Order of two Bloch levels at k = (1, 0, 0) in a base-centred orthorhombic lattice with space group Cmmm

A particle in the infinite continuum has H = −∇² + V, with

V = 1.5 C₁ − C₂ + 2 C₃
C₁ = cos 2z
C₂ = cos x cos y
C₃ = cos x cos y cos z

The coordinates are the phases bᵢ·r of the conventional cell's reciprocal basis, so ∇² = ∂x² + 1.5∂y² + 0.5∂z², with energies in units of ħ²b₁²/2m. Reciprocal vectors G = (h, j, l) have integer entries with h + j even, and |G|² = h² + 1.5j² + 0.5l².

At Bloch vector k = (1, 0, 0), sector A is even under (x, y, z) → (x, −y, z) and (x, y, −z), and odd under (−x, y, z). Sector B is even under (−x, y, z), (x, −y, z) and (x, y, −z). Bound their lowest levels, E_A and E_B, and Δ = E_B − E_A.

Bounds are rounded outwards (lower ones down, upper ones up). Percentages, and bounds on Δ for this V, come from the printed numbers.

Term by term V ≥ −(1.5×1 + 1×1 + 2×1) = −4.5, and subdividing the cell proves V ≥ v = −2.84.

Sector A has symmetrized waves of kinetic energy 1, 1.5, 3, …, of which seven are needed.

function | kinetic energy t | mean square
f₁ = sin x | 1 | 1/2
f₂ = sin x cos 2z | 3 | 1/4
f₃ = sin 2x cos y | 5.5 | 1/4
f₄ = sin 2x cos y cos z | 6 | 1/8
f₅ = sin 2x cos y cos 2z | 7.5 | 1/8
f₆ = sin x cos 4z | 9 | 1/4
f₇ = sin 2x cos y cos 3z | 10 | 1/8

C₁f₁ = f₂
C₂f₁ = (1/2) f₃
C₃f₁ = (1/2) f₄
Vf₁ = 1.5 f₂ − 0.5 f₃ + f₄
C₁f₂ = (1/2) f₁ + (1/2) f₆
C₂f₂ = (1/2) f₅
C₃f₂ = (1/4) f₄ + (1/4) f₇
Vf₂ = 0.75 f₁ + 0.5 f₄ − 0.5 f₅ + 0.75 f₆ + 0.5 f₇

So f₁ has energy θ = 1, and squared couplings (after normalization) w₂ = 1.5²/2 = 1.125, w₃ = 0.5²/2 = 0.125 and w₄ = 1²/4 = 0.25. Orthogonal to f₁ and f₂, H ≥ t + v ≥ 1.5 − 2.84 = −1.34. So E = −1.35 is a lower bound if the Schur complement of H − E on f₁ and f₂ is nonnegative. Each other function lowers that by at most the product of its couplings over t + v − E, which leaves 1/2 × [[a, b], [b, c]], with
a = 2.35 − 0.125/4.01 − 0.25/4.51 ≥ 2.263
c = 2.175 − 0.0625/4.51 − 0.0625/6.01 − 0.28125/7.51 − 0.0625/8.51 ≥ 2.105
|b| = |0.75 − 0.125/4.51| ≤ 0.723
As a > 0 and ac ≥ b², E_A ≥ −1.35. From above, f₁ + u f₂ has energy (1 + 1.5 u + 1.5 u²)/(1 + 0.5 u²), and u = −0.61 gives E_A ≤ 0.55.

Sector B starts at t = 1, 1.5, 1.5, …, of which eleven are needed.

function | t | mean square
g₁ = cos x | 1 | 1/2
g₂ = cos y | 1.5 | 1/2
g₃ = cos y cos z | 2 | 1/4
g₄ = cos x cos 2z | 3 | 1/4
g₅ = cos y cos 2z | 3.5 | 1/4
g₆ = cos 2x cos y | 5.5 | 1/4
g₇ = cos 2x cos y cos z | 6 | 1/8
g₈ = cos y cos 3z | 6 | 1/4
g₉ = cos 2x cos y cos 2z | 7.5 | 1/8
g₁₀ = cos x cos 4z | 9 | 1/4
g₁₁ = cos 2x cos y cos 3z | 10 | 1/8

C₁g₁ = g₄
C₂g₁ = (1/2) g₂ + (1/2) g₆
C₃g₁ = (1/2) g₃ + (1/2) g₇
Vg₁ = −0.5 g₂ + g₃ + 1.5 g₄ − 0.5 g₆ + g₇
C₁g₄ = (1/2) g₁ + (1/2) g₁₀
C₂g₄ = (1/2) g₅ + (1/2) g₉
C₃g₄ = (1/4) g₃ + (1/4) g₇ + (1/4) g₈ + (1/4) g₁₁
Vg₄ = 0.75 g₁ + 0.5 g₃ − 0.5 g₅ + 0.5 g₇ + 0.5 g₈ − 0.5 g₉ + 0.75 g₁₀ + 0.5 g₁₁

Here θ = 1, and w₂ = 0.5² = 0.25, w₃ = 1²/2 = 0.5, w₄ = 1.5²/2 = 1.125, w₆ = 0.5²/2 = 0.125 and w₇ = 1²/4 = 0.25. Keeping g₁ and g₄, with E = −1.5 below 1.5 − 2.84:
a = 2.5 − 0.25/0.16 − 0.5/0.66 − 0.125/4.16 − 0.25/4.66 ≥ 0.096
c = 2.25 − 0.125/0.66 − 0.125/2.16 − 0.1875/4.66 − 0.0625/6.16 − 0.28125/7.66 − 0.0625/8.66 ≥ 1.908
|b| = |0.75 − 0.25/0.66 − 0.125/4.66| ≤ 0.345
As a > 0 and ac ≥ b², E_B ≥ −1.5. From above, g₁ + u g₄ has energy (1 + 1.5 u + 1.5 u²)/(1 + 0.5 u²), and u = −0.61 gives E_B ≤ 0.55.

So far −2.05 ≤ Δ ≤ 1.9, which leaves the order open. Now let P project on a sector's n functions of least kinetic energy, listed above or not. Ritz's upper bound ignores the rest. Schur's lower bound keeps the couplings to them, but lowers V to −2.84 among them. Aronszajn's lowers W = V + 2.84 ≥ 0 to WP(PWP)⁻¹PW, and also bounds the second level, which Temple's inequality needs.

sector | n | Ritz (upper) | Schur | Aronszajn | Temple | (upper − best lower)/splitting | time
A | 1 | 1.00 | −1.35 | −1.35 | no bound | 504% | 9 ms
A | 3 | 0.55 | 0.42 | 0.43 | 0.21 | 26% | 10 ms
A | 7 | 0.503 | 0.470 | 0.473 | 0.391 | 6.4% | 15 ms
A | 16 | 0.48297 | 0.48249 | 0.48251 | 0.47922 | 0.099% | 16 ms
A | 37 | 0.4825922 | 0.4825907 | 0.4825907 | 0.4825722 | 0.00032% | 24 ms
B | 1 | 1.00 | −1.57 | −1.37 | no bound | 508% | 11 ms
B | 3 | 0.59 | −1.33 | −0.97 | no bound | 334% | 22 ms
B | 8 | 0.09 | −0.04 | −0.02 | −0.37 | 24% | 17 ms
B | 18 | 0.0202 | 0.0148 | 0.0152 | −0.0199 | 1.1% | 13 ms
B | 40 | 0.016151 | 0.016125 | 0.016126 | 0.015752 | 0.0054% | 34 ms
B | 88 | 0.01612932 | 0.01612930 | 0.01612930 | 0.01612911 | 4.3×10⁻⁶% | 57 ms

Hence −0.46646290 ≤ Δ ≤ −0.46646138, and B is lower. Among all the levels at this k (uncertified), E_A is band 3 and E_B is band 1.

First-order perturbation theory gives Δ = 0, missing the splitting. Second order gives 1 − 1.125/2 − 0.125/4.5 − 0.25/5 ≈ 0.360 for A, which is provably too low, by about 26% of |Δ|. For B it gives 1 − 0.25/0.5 − 0.5/1 − 1.125/2 − 0.125/4.5 − 0.25/5 ≈ −0.640, which is provably too low, by about 141% of |Δ|.

By Hellmann–Feynman, ⟨C⟩ is a level's slope in that term's amplitude. Every term has mean 0 in f₁ and g₁. The means in the converged states are uncertified, and the last column is proved.

term | mean in state A | in state B | Δ without the term
C₁ | −0.52 | −0.38 | [−0.868, −0.867]
C₂ | 0.06 | 0.53 | [−0.116, −0.115]
C₃ | −0.02 | −0.19 | [−0.307, −0.306]